# Onsager's bound, improved by the squares of the random-phase approximation: one C–N π bond and two lone pairs of [H₂N···H···N=CH₂]⁻ with H1 1.02 Å from N2 and 2.31 Å from N5

The reacting complex [H₂N···H···N=CH₂]⁻, with H1 1.02 Å from N2 and 2.31 Å from N5, in a straight line. Bond lengths in Å: N5–C 1.25. We keep 6 electrons in 4 localized RHF/6-31G* orbitals, and freeze the other 20. Filled in the mean field: 1 = p(N5), 2 = sp(N5), 3 = π(N5–C). Empty: 4 = π*(N5–C).

H = Σ h_pq E_pq + ½ Σ (pq|rs) (E_pq E_rs − δ_qr E_ps), where E_pq = a†_p↑ a_q↑ + a†_p↓ a_q↓. It is defined by these rounded integrals, in millihartree, with h_pq = h_qp and (pq|rs) = (qp|rs) = (rs|pq). Any others are zero.
h11 = −2595, h22 = −2936, h33 = −2283, h44 = −2234, h12 = 17, h34 = −506
(11|11) = 594, (11|22) = 573, (11|33) = 436, (11|44) = 498, (22|22) = 728, (22|33) = 417, (22|44) = 519, (33|33) = 481, (33|44) = 496, (44|44) = 561
(12|12) = 82, (13|13) = 16, (14|14) = 18, (23|23) = 31, (24|24) = 67, (34|34) = 145
(11|12) = −5, (11|34) = 117, (22|12) = −5, (22|34) = 162, (33|12) = −4, (33|34) = 5, (44|12) = −5, (44|34) = 56
(12|34) = −2, (13|14) = 14, (13|23) = −1, (13|24) = −1, (14|23) = −1, (14|24) = −1, (23|24) = 43

Proved bounds are rounded outwards, the gaps between them come from the printed numbers, and a number after “at most” is rounded up. Means, estimates and other approximate numbers below are rounded one at a time, so a list of them can miss its exact total in the last digit, and one that shows as zero may just be small. The bounds and gains that are used to compare choices come from unrounded coefficients, so a proof with rounded ones can differ from them. Choices that are combined are tuned again together, so their gains do not simply add.

The aim is to bound the lowest energy E of 6 electrons from below, by writing H as nonnegative operators plus a one-electron operator. Write E12 for E_pq with p = 1 and q = 2, n1 = E11, T12 = E12 + E21 and |A|² = A†A.

## The repulsion as a sum of squares

Measure the densities from their mean-field values: δn1 = n1 − 2, δn2 = n2 − 2, δn3 = n3 − 2 and δn4 = n4. Let X_pq be δn_p for p = q and T_pq for p < q, and W = ½ Σ (pq|rs) X_pq X_rs, summed over p ≤ q and r ≤ s. Then H − W = Σ h_pq E_pq + J − S. Here J is the mean field's Hartree potential less its Hartree energy, and S = ½ Σ (pr|rq) E_pq is the self-interaction:
J = −9310 + 3206 n1 + 3436 n2 + 2668 n3 + 3026 n4 − 28 T12 + 568 T34
S = 355 n1 + 454 n2 + 336.5 n3 + 395.5 n4 − 6 T12 + 59 T34

Completing the square in each X in turn (a Cholesky factorization) writes W as a sum of squares of Hermitian operators, whose weights are all positive: δn1 297, δn2 88, δn3 80, δn4 14, T12 41, T13 8.0, T14 2.9, T23 15, T24 3.7, T34 32. Dropping W, as Onsager did, leaves
H ≥ −9310 + 256 n1 + 46 n2 + 48.5 n3 + 396.5 n4 − 5 T12 + 3 T34
A one-electron operator is least when the lowest eigenvectors of its matrix are filled with two electrons each. Its eigenvalues, rounded down, are 45.8, 48.4, 256.1 and 396.5, so E ≥ −9310 + 2·45.8 + 2·48.4 + 2·256.1 = −8609.4. Here and below, weights and slacks are shown rounded, but the weights' signs and the bounds on the eigenvalues were checked in exact arithmetic.

## A trial state

H is small enough to diagonalize numerically, so we use the ground state and its energy to choose a short trial state, allowing up to seven configurations and 26 determinants in all. For an upper bound, mix these configurations, where |2220⟩ means a†_1↑ a†_1↓ a†_2↑ a†_2↓ a†_3↑ a†_3↓ acting on the vacuum, and so on:
φ1 = |2220⟩
φ2 = |2202⟩
φ3 = |2022⟩
The determinant |2220⟩ has the energy −2·2595 − 2·2936 − 2·2283 + 594 + 728 + 481 + 4·573 + 4·436 + 4·417 − 2·82 − 2·16 − 2·31 = −8379. By the Slater–Condon rules, the lower triangle of ⟨φi|H + 8379|φj⟩ is
φ1: 0
φ2: 145, 758
φ3: 67, 31, 1153
Take ψ = 50 φ1 − 9 φ2 − 3 φ3. Then ⟨ψ|H + 8379|ψ⟩ = −77151 and ⟨ψ|ψ⟩ = 2590, so E ≤ −8379 − 77151/2590 ≤ −8408.7.

## Where the slack is

Dropping W treats every X as if it could stay at zero. But in |2220⟩ a transition density T_ia, from an orbital i to an emptier orbital a, has ⟨T_ia²⟩ = n_i − n_a, so the loss should be near ½ Σ (n_i − n_a)(ia|ia) = 18 + 67 + 145 = 230. The bounds are in fact about 200.7 apart, of which ⟨W⟩ in ψ is 176.0, and 24.6 is the one-electron operator's mean in ψ above its minimum. Rounding accounts for the remaining 0.1.

## Squares that nearly vanish on the ground state

The de-excitation E_ia gives zero on the mean-field state, so a square built around it wastes little. With a little T_ia added, w E_ia + c T_ia = (w + c) E_ia + c E_ai has the form of an annihilation operator of the random-phase approximation. For any C = Σ c_pq X_pq and w > 0,
|w E_ia + C|²/w = w E_ai E_ia + ½ (T_ia C + C T_ia) + C²/w + ½ [E_ai − E_ia, C].
The two middle terms come out of W. The commutator is a one-electron operator, by [E_pq, E_rs] = δ_qr E_ps − δ_ps E_rq. The first term has to be paid for by the gap between the two orbitals' levels, which are the coefficients of n_i and n_a in the bound on H above. The operator E_ai E_ia is at most 2, and vanishes if a is empty or i is full, so for any split w = u + v with u, v ≥ 0,
2u (2 − n_i) + 2v n_a − w E_ai E_ia ≥ 0.
Subtracting this from H raises level i by 2u and lowers level a by 2v. For an estimate take C = c T_ia alone. It uses up the term ½ K T_ia² of W, where K = (ia|ia), when c + c²/w = K/2, and its commutator c (n_a − n_i) then gains c for each electron that i has more than a. The levels meet when 2w + 2c reaches their gap Δ, which gives c = KΔ/(2K + 2Δ).

| excitation i → a | K | Δ | c | w | estimated gain |
| --- | --- | --- | --- | --- | --- |
| 1 → 4 | 18 | 140.5 | 8 | 62 | 16 |
| 2 → 4 | 67 | 350.5 | 28 | 147 | 56 |
| 3 → 4 | 145 | 348 | 51 | 123 | 102 |

Excitations that share an orbital have to share its distance from the Fermi level, so begin with the best set that share none, leaving out any that gains under a tenth as much as the largest. That is 3 → 4 alone, for an estimated gain of 102. Once T_ia² is used up, W can stay positive only if its other terms with T_ia go too. So each further X_pq enters C with about (ia|pq)/(1 + 2c/w), less whatever any other squares already take of that coupling. Since all the levels have to fit around one Fermi level, we take w and its split into u and v from a numerical optimization of every coefficient, and then tune them to suit this rule for C.

For 3 → 4 take u = 72 and v = 22:
288 − 144 n3 + 44 n4 − 94 E43E34 ≥ 0
|94 E34 + C34|²/94 ≥ 0, with C34 = 47.9 T34 + 58 δn1 + 80 δn2 + 2 δn3 + 28 δn4 − T12
½ [E43 − E34, C34] = −47.9 n3 + 47.9 n4 − 13 T34

Subtract all these nonnegative operators from H. An exact Cholesky factorization confirms that what remains of W is still a sum of squares. Its terms in the T_ia² are roughly
9.0 T14² + 34 T24² + 0.19 T34²
Dropping it leaves
H ≥ −9598 + 256 n1 + 46 n2 + 240.4 n3 + 304.6 n4 − 5 T12 + 16 T34
Its eigenvalues, rounded down, are 45.8, 236.6, 256.1 and 308.3, so E ≥ −9598 + 2·45.8 + 2·236.6 + 2·256.1 = −8521.

The lower bound is at most 112.3 below the upper bound. Evaluating each nonnegative part in ψ shows where that slack lies.

| part | slack |
| --- | --- |
| the bound on E43E34 | 6.2 |
| the square for 3 → 4 | 11.6 |
| what remains of W | 80.8 |
| the one-electron part | 13.6 |
| rounding of the total and of the rows above | 0.1 |

## What to add next

- A square for another excitation takes its exchange integral out of W, but competes for the same gaps.
- The bound on E_ai E_ia is loose when both electrons have moved from i to a. Squares of pair operators can put that slack to use. A plain square leaves a loss of K − 2c = K²/(K + Δ), which is roughly twice the pair's true correlation energy, so they should win back about half of that.
- Any sum q of the δn is an integer, so q(q + 1) ≥ 0 and q(q − 1) ≥ 0. Subtracting a multiple of the first spends some of W to lower those orbitals' levels, and of the second to raise them, which can leave more room for u and v.
- A leftover term in T_ia lets the one-electron part mix i and a without paying any repulsion. Centring the squares on another density adds that density's potential, which can cancel the term.

With every coefficient optimized numerically, the inequalities used so far would give about −8519.3. The table has a selection of candidates. The last column is how much each candidate would add to that, optimized in the same way (computed, not proved).

| candidate | evidence | gain |
| --- | --- | --- |
| a square for 1 → 4 | what remains of W's T14² term is 17 in ψ, and level 4 is now 49 above level 1 | 19.0 |
| a square for 2 → 4 | what remains of W's T24² term is 57 in ψ, and level 4 is now 259 above level 2 | 64.6 |
| pair squares for 3 → 4 | ½ K²/(K + Δ) ≈ 21.3 | 11.9 |
| a downward shift of level 1 | now at 256 | 0.0 |
| an upward shift of levels 3 and 4 | now at 240 and 305 | 0.0 |
| new centres | T34 has the coefficient 16, and level 4 is now 64 above level 3 | 11.8 |

Go through the best candidates in order of gain, keeping each that still adds enough to those already kept, up to three now and two more in a second and last round. What counts as enough is set afresh in each round, from its best gain and the distance to the upper bound. Take a square for 2 → 4 and a square for 1 → 4, for a bound of about −8442.4.

After that the others would add: pair squares for 3 → 4, 14.0; a downward shift of level 1, 1.0; an upward shift of levels 3 and 4, 2.2; new centres, 1.5.

Take pair squares for 3 → 4 as well, for a bound of about −8428.4.

## The improved proof

Start again from Onsager's form of H, with new weights and with operators D in place of the C. The weights are found as before, and the D follow the same rule as the C. With that rule and the rounding, the proof can fall short of the optimized bound.

With the pair operator P_p = a_p↓ a_p↑, the bound on E_ai E_ia still holds after subtracting 2u |P_i†|² + 2v |P_a|². Put in their place 2u |P_i† + t P_a†|² + 2v |P_a + t P_i|², which nearly vanish if −t is near the amplitude for moving the pair from i to a. Since 2 (P_a†P_i + P_i†P_a) = T_ia² − 2 E_ai E_ia + n_a − n_i, 2|P_i|² ≤ n_i and 2|P_a†|² ≤ 2 − n_a, that gives
2u (2 − n_i) + 2v n_a + ½ s (T_ia² + n_a − n_i) + u t² (2 − n_a) + v t² n_i − w E_ai E_ia ≥ 0,
where s = 2 (u + v) t and w = u + v + s. We round u t² and v t² up.

For 3 → 4 take u = 98, v = 0 and s = 39, so that t ≈ 0.20:
399.8 − 215.5 n3 + 15.6 n4 + 19.5 T34² − 137 E43E34 ≥ 0
|137 E34 + D34|²/137 ≥ 0, with D34 = 40.8 T34 + 73 δn1 + 101 δn2 + 3 δn3 + 35 δn4 − T12
½ [E43 − E34, D34] = −40.8 n3 + 40.8 n4 − 16 T34

For 2 → 4 take u = 110 and v = 0:
440 − 220 n2 − 110 E42E24 ≥ 0
|110 E24 + D24|²/110 ≥ 0, with D24 = 26.8 T24 − T13 − 0.6 T14 + 29 T23
½ [E42 − E24, D24] = −26.8 n2 + 26.8 n4 + 0.3 T12 + 14.5 T34

For 1 → 4 take u = 20 and v = 0:
80 − 40 n1 − 20 E41E14 ≥ 0
|20 E14 + D14|²/20 ≥ 0, with D14 = 6.7 T14 + 8 T13 − 0.1 T24
½ [E41 − E14, D14] = −6.7 n1 + 6.7 n4 + 0.05 T12 + 4 T34

Subtract all these nonnegative operators from H. An exact Cholesky factorization confirms that what remains of W is still a sum of squares. Its terms in the T_ia² are roughly
0.052 T14² + 0.17 T24² + 0.049 T34²
Dropping it leaves
H ≥ −10229.8 + 302.7 n1 + 292.8 n2 + 304.8 n3 + 306.6 n4 − 5.35 T12 + 0.5 T34
Its eigenvalues, rounded down, are 290.4, 304.6, 305 and 306.7, so E ≥ −10229.8 + 2·290.4 + 2·304.6 + 2·305 = −8429.8.

The lower bound is at most 21.1 below the upper bound. Evaluating each nonnegative part in ψ shows where that slack lies.

| part | slack |
| --- | --- |
| the bound on E43E34 | 0.1 |
| the square for 3 → 4 | 2.5 |
| the bound on E42E24 | 0.8 |
| the square for 2 → 4 | 6.9 |
| the bound on E41E14 | 0.0 |
| the square for 1 → 4 | 4.5 |
| what remains of W | 5.4 |
| the one-electron part | 0.8 |
| rounding of the total and of the rows above | 0.1 |

## Result

So −8429.8 ≤ E ≤ −8408.7 is proved for this Hamiltonian. The window is 21.1 millihartree wide, against the 29.7 by which the upper bound lies below the mean-field determinant. Diagonalizing in floating point gives E ≈ −8409.3, which isn't part of the proof.

# The same method for 6 electrons in 4 orbitals of [H₂N···H···N=CH₂]⁻ with H1 1.24 Å from N2 and 1.25 Å from N5

The reacting complex [H₂N···H···N=CH₂]⁻, with H1 1.24 Å from N2 and 1.25 Å from N5, in a straight line. We keep 6 electrons in 4 localized RHF/6-31G* orbitals, and freeze the other 20. Filled in the mean field: 1 = σ(H1–N5), 2 = sp(N5), 3 = π(N5–C). Empty: 4 = π*(N5–C).

H = Σ h_pq E_pq + ½ Σ (pq|rs) (E_pq E_rs − δ_qr E_ps), where E_pq = a†_p↑ a_q↑ + a†_p↓ a_q↓. It is defined by these rounded integrals, in millihartree, with h_pq = h_qp and (pq|rs) = (qp|rs) = (rs|pq). Any others are zero.
h11 = −2950, h22 = −2911, h33 = −2378, h44 = −2256, h12 = −170, h14 = −1, h34 = −535
(11|11) = 716, (11|22) = 539, (11|33) = 437, (11|44) = 491, (22|22) = 729, (22|33) = 439, (22|44) = 505, (33|33) = 485, (33|44) = 501, (44|44) = 552
(12|12) = 43, (13|13) = 22, (14|14) = 32, (23|23) = 28, (24|24) = 48, (34|34) = 149
(11|12) = 41, (11|34) = 138, (22|12) = 18, (22|34) = 151, (33|12) = −9, (33|34) = 16, (44|12) = 5, (44|34) = 45
(12|34) = 20, (13|14) = 24, (13|23) = 8, (13|24) = 14, (14|23) = 14, (14|24) = 21, (23|24) = 34

The aim is to bound the lowest energy E of 6 electrons from below, by writing H as nonnegative operators plus a one-electron operator.

## The repulsion as a sum of squares

Measure the densities from their mean-field values: δn1 = n1 − 2, δn2 = n2 − 2, δn3 = n3 − 2 and δn4 = n4. Then H − W = Σ h_pq E_pq + J − S.
J = −9520 + 3384 n1 + 3414 n2 + 2722 n3 + 2994 n4 + 100 T12 + 610 T34
S = 406.5 n1 + 424 n2 + 342 n3 + 390.5 n4 + 44 T12 + 59.5 T34

Completing the square in each X in turn (a Cholesky factorization) writes W as a sum of squares of Hermitian operators, whose weights are all positive: δn1 358, δn2 162, δn3 90, δn4 13, T12 16, T13 11, T14 2.9, T23 10, T24 2.9, T34 38. Dropping W, as Onsager did, leaves
H ≥ −9520 + 27.5 n1 + 79 n2 + 2 n3 + 347.5 n4 − 114 T12 − T14 + 15.5 T34
Its eigenvalues, rounded down, are −63.7, 1.3, 170.1 and 348.1, so E ≥ −9520 − 2·63.7 + 2·1.3 + 2·170.1 = −9304.6.

## A trial state

H is small enough to diagonalize numerically, so we use the ground state and its energy to choose a short trial state, allowing up to seven configurations and 26 determinants in all. For an upper bound, mix these configurations, where |2220⟩ means a†_1↑ a†_1↓ a†_2↑ a†_2↓ a†_3↑ a†_3↓ acting on the vacuum, and so on:
φ1 = |2220⟩
φ2 = |2202⟩
φ3 = |2022⟩
φ4 = |0222⟩
The determinant |2220⟩ has the energy −2·2950 − 2·2911 − 2·2378 + 716 + 729 + 485 + 4·539 + 4·437 + 4·439 − 2·43 − 2·22 − 2·28 = −9074. By the Slater–Condon rules, the lower triangle of ⟨φi|H + 9074|φj⟩ is
φ1: 0
φ2: 149, 731
φ3: 48, 28, 969
φ4: 32, 22, 43, 1080
Take ψ = 50 φ1 − 10 φ2 − 2 φ3 − φ4. Then ⟨ψ|H + 9074|ψ⟩ = −82012 and ⟨ψ|ψ⟩ = 2605, so E ≤ −9074 − 82012/2605 ≤ −9105.4.

## Where the slack is

Dropping W treats every X as if it could stay at zero. But in |2220⟩ a transition density T_ia, from an orbital i to an emptier orbital a, has ⟨T_ia²⟩ = n_i − n_a, so the loss should be near ½ Σ (n_i − n_a)(ia|ia) = 32 + 48 + 149 = 229. The bounds are in fact about 199.2 apart, of which ⟨W⟩ in ψ is 169.9, and 29.2 is the one-electron operator's mean in ψ above its minimum. Rounding accounts for the remaining 0.1.

## Squares that nearly vanish on the ground state

| excitation i → a | K | Δ | c | w | estimated gain |
| --- | --- | --- | --- | --- | --- |
| 1 → 4 | 32 | 320 | 14.55 | 145 | 29 |
| 2 → 4 | 48 | 268.5 | 20.4 | 114 | 41 |
| 3 → 4 | 149 | 345.5 | 52 | 121 | 104 |

Excitations that share an orbital have to share its distance from the Fermi level, so begin with the best set that share none, leaving out any that gains under a tenth as much as the largest. That is 3 → 4 alone, for an estimated gain of 104. Once T_ia² is used up, W can stay positive only if its other terms with T_ia go too. So each further X_pq enters C with about (ia|pq)/(1 + 2c/w), less whatever any other squares already take of that coupling.

For 3 → 4 take u = 84 and v = 0:
336 − 168 n3 − 84 E43E34 ≥ 0
|84 E34 + C34|²/84 ≥ 0, with C34 = 47.5 T34 + 65 δn1 + 71 δn2 + 8 δn3 + 21 δn4 + 9 T12
½ [E43 − E34, C34] = −47.5 n3 + 47.5 n4 − 6.5 T34

Subtract all these nonnegative operators from H. An exact Cholesky factorization confirms that what remains of W is still a sum of squares. Its terms in the T_ia² are roughly
16 T14² + 24 T24² + 0.14 T34²
Dropping it leaves
H ≥ −9856 + 27.5 n1 + 79 n2 + 217.5 n3 + 300 n4 − 114 T12 − T14 + 22 T34
Its eigenvalues, rounded down, are −63.7, 170.1, 212 and 305.5, so E ≥ −9856 − 2·63.7 + 2·170.1 + 2·212 = −9219.2.

The lower bound is at most 113.8 below the upper bound.

| part | slack |
| --- | --- |
| the bound on E43E34 | 6.4 |
| the square for 3 → 4 | 10.8 |
| what remains of W | 78.0 |
| the one-electron part | 18.4 |
| rounding of the total and of the rows above | 0.2 |

## What to add next

With every coefficient optimized numerically, the inequalities used so far would give about −9218.2. The table has a selection of candidates. The last column is how much each candidate would add to that, optimized in the same way (computed, not proved).

| candidate | evidence | gain |
| --- | --- | --- |
| a square for 1 → 4 | what remains of W's T14² term is 29 in ψ, and level 4 is now 273 above level 1 | 35.4 |
| a square for 2 → 4 | what remains of W's T24² term is 42 in ψ, and level 4 is now 221 above level 2 | 46.2 |
| pair squares for 3 → 4 | ½ K²/(K + Δ) ≈ 22.4 | 13.3 |
| a downward shift of levels 3 and 4 | now at 218 and 300 | 0.0 |
| an upward shift of levels 3 and 4 | now at 218 and 300 | 0.0 |
| new centres | T34 has the coefficient 22, and level 4 is now 83 above level 3 | 17.9 |

Take a square for 2 → 4, a square for 1 → 4 and pair squares for 3 → 4, for a bound of about −9135.9. We also tried new centres on top of the first two, but the gain was only 5.0.

After that the others would add: a downward shift of levels 3 and 4, 0.0; an upward shift of levels 3 and 4, 7.7; new centres, 6.5.

Take an upward shift of levels 3 and 4 and new centres as well, for a bound of about −9124.9.

## The improved proof

Start again from Onsager's form of H, with new weights and with operators D in place of the C.

For 3 → 4 take u = 98, v = 0 and s = 43, so that t ≈ 0.22:
401.6 − 217.5 n3 + 16.7 n4 + 21.5 T34² − 141 E43E34 ≥ 0
|141 E34 + D34|²/141 ≥ 0, with D34 = 41 T34 + 87 δn1 + 95 δn2 + 10 δn3 + 28 δn4 + 13 T12
½ [E43 − E34, D34] = −41 n3 + 41 n4 − 9 T34

For 2 → 4 take u = 71 and v = 0:
284 − 142 n2 − 71 E42E24 ≥ 0
|71 E24 + D24|²/71 ≥ 0, with D24 = 18.4 T24 + 7 T13 + 7.3 T14 + 21 T23
½ [E42 − E24, D24] = −18.4 n2 + 18.4 n4 − 3.65 T12 + 10.5 T34

For 1 → 4 take u = 71 and v = 0:
284 − 142 n1 − 71 E41E14 ≥ 0
|71 E14 + D14|²/71 ≥ 0, with D14 = 12.8 T14 + 17 T13 + 7 T23 + 7.3 T24
½ [E41 − E14, D14] = −12.8 n1 + 12.8 n4 − 3.65 T12 + 8.5 T34

To shift the levels take
56(δn3 + δn4)(δn3 + δn4 − 1) ≥ 0

To recentre, replace each X by X − x in the D and in what remains of W, and each E_ia in its square by E_ia − x_ia/2. These squares stay nonnegative, and the commutators don't change. The x are tuned numerically along with the weights, and x_ia tends to have the opposite sign to the leftover coefficient of T_ia:
−0.02 for δn1, −0.04 for δn2, −0.1 for δn3, 0.16 for δn4, 0.06 for T12, 0.02 for T14, −0.02 for T34
The old squares minus the new ones is linear in the X, and joins the one-electron part. It is Σ (pq|rs) x_pq (X_rs − ½ x_rs) + ½ Σ (w − 2s) x_ia (T_ia − ½ x_ia), less 2λ q(x)(q − ½ q(x)) for each shift λ q(q ± 1), where q(x) is q at X = x. That comes to
16.6068 − 1.32 n1 − 4.98 n2 − 2.22 n3 + 0.88 n4 + 2.34 T12 + 0.48 T13 + 1.35 T14 + 0.28 T23 + 0.42 T24 − 5.53 T34

Subtract all these nonnegative operators from H. An exact Cholesky factorization confirms that what remains of W is still a sum of squares. Its terms in the T_ia² are roughly
0.14 T14² + 0.081 T24² + 0.078 T34²
Dropping it leaves
H ≥ −10584.9932 + 180.98 n1 + 234.42 n2 + 314.28 n3 + 315.48 n4 − 104.36 T12 + 0.48 T13 + 0.35 T14 + 0.28 T23 + 0.42 T24 − 0.03 T34
Its eigenvalues, rounded down, are 99.9, 314.2, 315.3 and 315.5, so E ≥ −10584.9932 + 2·99.9 + 2·314.2 + 2·315.3 = −9126.1932.

The lower bound is at most 20.8 below the upper bound.

| part | slack |
| --- | --- |
| the bound on E43E34 | 0.2 |
| the square for 3 → 4 | 1.0 |
| the bound on E42E24 | 0.2 |
| the square for 2 → 4 | 8.1 |
| the bound on E41E14 | 0.1 |
| the square for 1 → 4 | 5.1 |
| 56(δn3 + δn4)(δn3 + δn4 − 1) | 0.2 |
| what remains of W | 4.7 |
| the one-electron part | 1.0 |
| rounding of the total and of the rows above | 0.2 |

## Result

So, rounding outwards, −9126.2 ≤ E ≤ −9105.4 is proved for this Hamiltonian. The window is 20.8 millihartree wide, against the 31.4 by which the upper bound lies below the mean-field determinant. Diagonalizing in floating point gives E ≈ −9105.7, which isn't part of the proof.